Handy–Bessis bounds for the asymmetric double well 0.25x⁶ + 0.1x³ − 5x² − x

A particle on the whole line has H = p² + V, with V = 0.25x⁶ + 0.1x³ − 5x² − x and ħ = 2m = 1. V has a local minimum of −9.80 at x ≈ 1.61; a local minimum of −7.42 at x ≈ −1.60; a local maximum of 0.0499 at x ≈ −0.0997. Bound the lowest level, E₀.

Bounds, including derived ones, are rounded outwards (lower ones down, upper ones up). Widths come from the printed numbers.

The lowest state has no node, so μₜ = ∫xᵗψ dx are the moments of a positive measure. For a test function h, (H − E)h = R with
  R = −h″ + (0.25x⁶ + 0.1x³ − 5x² − x − E)h.
At E = E₀, ∫Rψ dx = 0. Taking h = xᵗ gives
  0.25μₜ₊₆ + 0.1μₜ₊₃ − 5μₜ₊₂ − μₜ₊₁ − Eμₜ − t(t − 1)μₜ₋₂ = 0
With μ₀ = 1, in terms of E, μ₁, μ₂, μ₃, μ₄ and μ₅,
  μ₆ = 4E + 4μ₁ + 20μ₂ − 0.4μ₃
  μ₇ = 4Eμ₁ + 4μ₂ + 20μ₃ − 0.4μ₄
  μ₈ = 8 + 4Eμ₂ + 4μ₃ + 20μ₄ − 0.4μ₅
  μ₉ = −1.6E + 22.4μ₁ − 8μ₂ + 0.16μ₃ + 4Eμ₃ + 4μ₄ + 20μ₅

Their Hankel matrix must be positive. For instance,
  μ₄μ₆ − μ₅² = 4Eμ₄ + 4μ₁μ₄ + 20μ₂μ₄ − 0.4μ₃μ₄ − μ₅² ≥ 0
Where that fails, some h has R > 0, which the integral above forbids at E₀. At E = −7.5,
  h = x⁶ − 14x⁴ + 70x² − 65x + 38
  h″ = 30x⁴ − 168x² + 140
  R = 0.25x¹² − 3.5x¹⁰ + 0.1x⁹ + 12.5x⁸ − 18.65x⁷ + 87x⁶ + 21x⁵ − 491.5x⁴ + 258.8x³ + 568x² − 525.5x + 145
R is positive, with minimum 4.8 at x ≈ 1.56. As h > 0 too, the local energy E + R/h exceeds E, and E₀ > −7.5 (Barta).
At E = 0,
  h = x⁸ − 20x⁶ + 130x⁴ − 200x² − 300
  h″ = 56x⁶ − 600x⁴ + 1560x² − 400
  R = 0.25x¹⁴ − 5x¹² + 0.1x¹¹ + 27.5x¹⁰ − 3x⁹ + 50x⁸ + 33x⁷ − 781x⁶ − 150x⁵ + 1600x⁴ + 170x³ − 60x² + 300x + 400
R is positive, with minimum 290 at x ≈ −2.02. Here h changes sign at x ≈ ±2.08. Kept only where h < 0, so that hR < 0, the test function is a trial state of energy below E, so E₀ < 0.
The table has the best bounds found as more moments are used, each with an exactly checked h. Diagonalization guides the search for E. The interval's width is relative to the first excitation energy, E₁ − E₀ ≈ 2.12.

moments up to | matrix size | E₀ | width | seconds
x⁶ | 4 | ≥ −9.9 | — | 0.02
x⁸ | 5 | ≥ −9.9 | — | 0.02
x¹⁰ | 6 | ≥ −8.6 | — | 0.03
x¹² | 7 | [−7.0, 0.7] | 3.6 | 0.04
x¹⁴ | 8 | [−7.0, −2.2] | 2.3 | 0.04
x¹⁶ | 9 | [−6.4, −4.7] | 0.80 | 0.06
x²⁰ | 11 | [−5.83, −5.40] | 0.20 | 0.08
x²⁴ | 13 | [−5.643, −5.54] | 0.049 | 0.1
x²⁸ | 15 | [−5.627, −5.607] | 0.0094 | 0.1
x³² | 17 | [−5.6146, −5.6110] | 0.0017 | 0.2
x⁴⁰ | 21 | [−5.61307, −5.612960] | 5.2×10⁻⁵ | 0.3

Any positive factor may multiply both the measure and the test function, which changes the recursion. With moments up to x²⁴, and factors scaled to the diagonalized state's size:

factor | E₀ | width
exp(−0.05x²) | [−5.644, −5.55] | 0.044
exp(−0.1x²) | [−5.647, −5.570] | 0.036
exp(−0.3x²) | [−5.649, −5.599] | 0.024
exp(−0.01x⁴) | [−5.634, −5.577] | 0.027
exp(−0.02x⁴) | [−5.629, −5.596] | 0.016
exp(−0.06x⁴) | [−5.6149, −5.61256] | 0.0011

With the factor exp(−0.06x⁴),
  R = −h″ + 0.48x³h′ + (0.1924x⁶ + 0.1x³ − 4.28x² − x − E)h
  0.1924μₜ₊₆ + 0.1μₜ₊₃ + 0.04(12t − 107)μₜ₊₂ − μₜ₊₁ − Eμₜ − t(t − 1)μₜ₋₂ = 0
At E = −5.8,
  h = x⁸ − 11x⁶ − 2x⁵ + 30x⁴ + 45x² + 4x + 24
  h′ = 8x⁷ − 66x⁵ − 10x⁴ + 120x³ + 90x + 4
  h″ = 56x⁶ − 330x⁴ − 40x³ + 360x² + 90
  R = 0.1924x¹⁴ − 2.1164x¹² − 0.2848x¹¹ + 5.332x¹⁰ − 2.1x⁹ + 29.658x⁸ + 18.5296x⁷ − 183.9824x⁶ − 37.1x⁵ + 355x⁴ − 17.8x³ − 205.72x² − 0.8x + 49.2
R is positive, with minimum 1.6 at x ≈ 0.766. Also h > 0, so E₀ > −5.8.
At E = −4.8,
  h = x⁸ − 10x⁷ + 200x⁵ − 800x³ + 200x² − 800x + 150
  h′ = 8x⁷ − 70x⁶ + 1000x⁴ − 2400x² + 400x − 800
  h″ = 56x⁶ − 420x⁵ + 4000x³ − 4800x + 400
  R = 0.1924x¹⁴ − 1.924x¹³ + 38.58x¹¹ − 1.44x¹⁰ − 145.72x⁹ + 73.28x⁸ − 577.92x⁷ − 307.14x⁶ + 3672x⁵ + 56x⁴ − 4985x³ + 1118x² + 810x + 320
R is positive, with minimum 59 at x ≈ 0.955. Here h changes sign at x ≈ 0.190 and 2.31, so E₀ < −4.8.

moments up to | E₀ with this factor | width | seconds
x⁶ | ≥ −9.0 | — | 0.01
x⁸ | [−7.5, 0.4] | 3.7 | 0.02
x¹⁰ | [−7.2, −2.9] | 2.0 | 0.03
x¹² | [−6.5, −4.5] | 0.94 | 0.03
x¹⁴ | [−5.75, −5.0] | 0.35 | 0.03
x¹⁶ | [−5.75, −5.52] | 0.11 | 0.04
x²⁰ | [−5.620, −5.594] | 0.012 | 0.05
x²⁴ | [−5.6149, −5.61256] | 0.0011 | 0.09
x²⁸ | [−5.613032, −5.61283] | 9.5×10⁻⁵ | 0.1
x³² | [−5.612998, −5.612981] | 8.0×10⁻⁶ | 0.2
x⁴⁰ | [−5.61298757, −5.61298748] | 4.2×10⁻⁸ | 0.4

E₀ is concave in the coefficient of x⁶ in V, with slope ⟨x⁶⟩. The same method gives E₀ ≥ −5.6644811 at 0.247 and E₀ ≥ −5.5624154 at 0.253. The chords to E₀ ≤ −5.61298748 at 0.25 put ⟨x⁶⟩ in [16.85, 17.17], and diagonalization gives 17.01.

Let E* be the lowest level for V = 0.25x⁶ + 0.1x³ − 2.5x² − x. With test functions exp(−0.06x⁴) h,
  R = −h″ + 0.48x³h′ + (0.1924x⁶ + 0.1x³ − 1.78x² − x − E)h
  0.1924μₜ₊₆ + 0.1μₜ₊₃ + 0.02(24t − 89)μₜ₊₂ − μₜ₊₁ − Eμₜ − t(t − 1)μₜ₋₂ = 0
  μ₆ = (2500E + 2500μ₁ + 4450μ₂ − 250μ₃)/481
  μ₇ = (2500Eμ₁ + 2500μ₂ + 3250μ₃ − 250μ₄)/481
  μ₈ = (5000 + 2500Eμ₂ + 2500μ₃ + 2050μ₄ − 250μ₅)/481
At E = −1.8,
  h = x⁶ − 13x⁴ + 40x² − 6x + 48.4
  h′ = 6x⁵ − 52x³ + 80x − 6
  h″ = 30x⁴ − 156x² + 80
  R = 0.1924x¹² − 2.5012x¹⁰ + 0.1x⁹ + 8.796x⁸ − 3.4544x⁷ + 9.29216x⁶ + 17x⁵ − 86.8x⁴ − 27.36x³ + 147.848x² − 59.2x + 7.12
R is positive, with minimum 0.56 at x ≈ 1.36. Also h > 0, so E* > −1.8.
At E = −0.3,
  h = x⁴ + 2x³ − 2x² − 12x − 10
  h′ = 4x³ + 6x² − 4x − 12
  h″ = 12x² + 12x − 4
  R = 0.1924x¹⁰ + 0.3848x⁹ − 0.3848x⁸ − 2.2088x⁷ − 1.584x⁶ − 1.88x⁵ − 1.26x⁴ + 17.2x³ + 17.2x² − 5.6x + 1
R is positive, with minimum 0.60 at x ≈ 0.136. Here h changes sign at x ≈ −1.17 and 2.23, so E* < −0.3.
Moments up to x⁴⁰ put E* in [−1.33839967, −1.33839964], and E* − E₀ in [4.27458781, 4.27458793].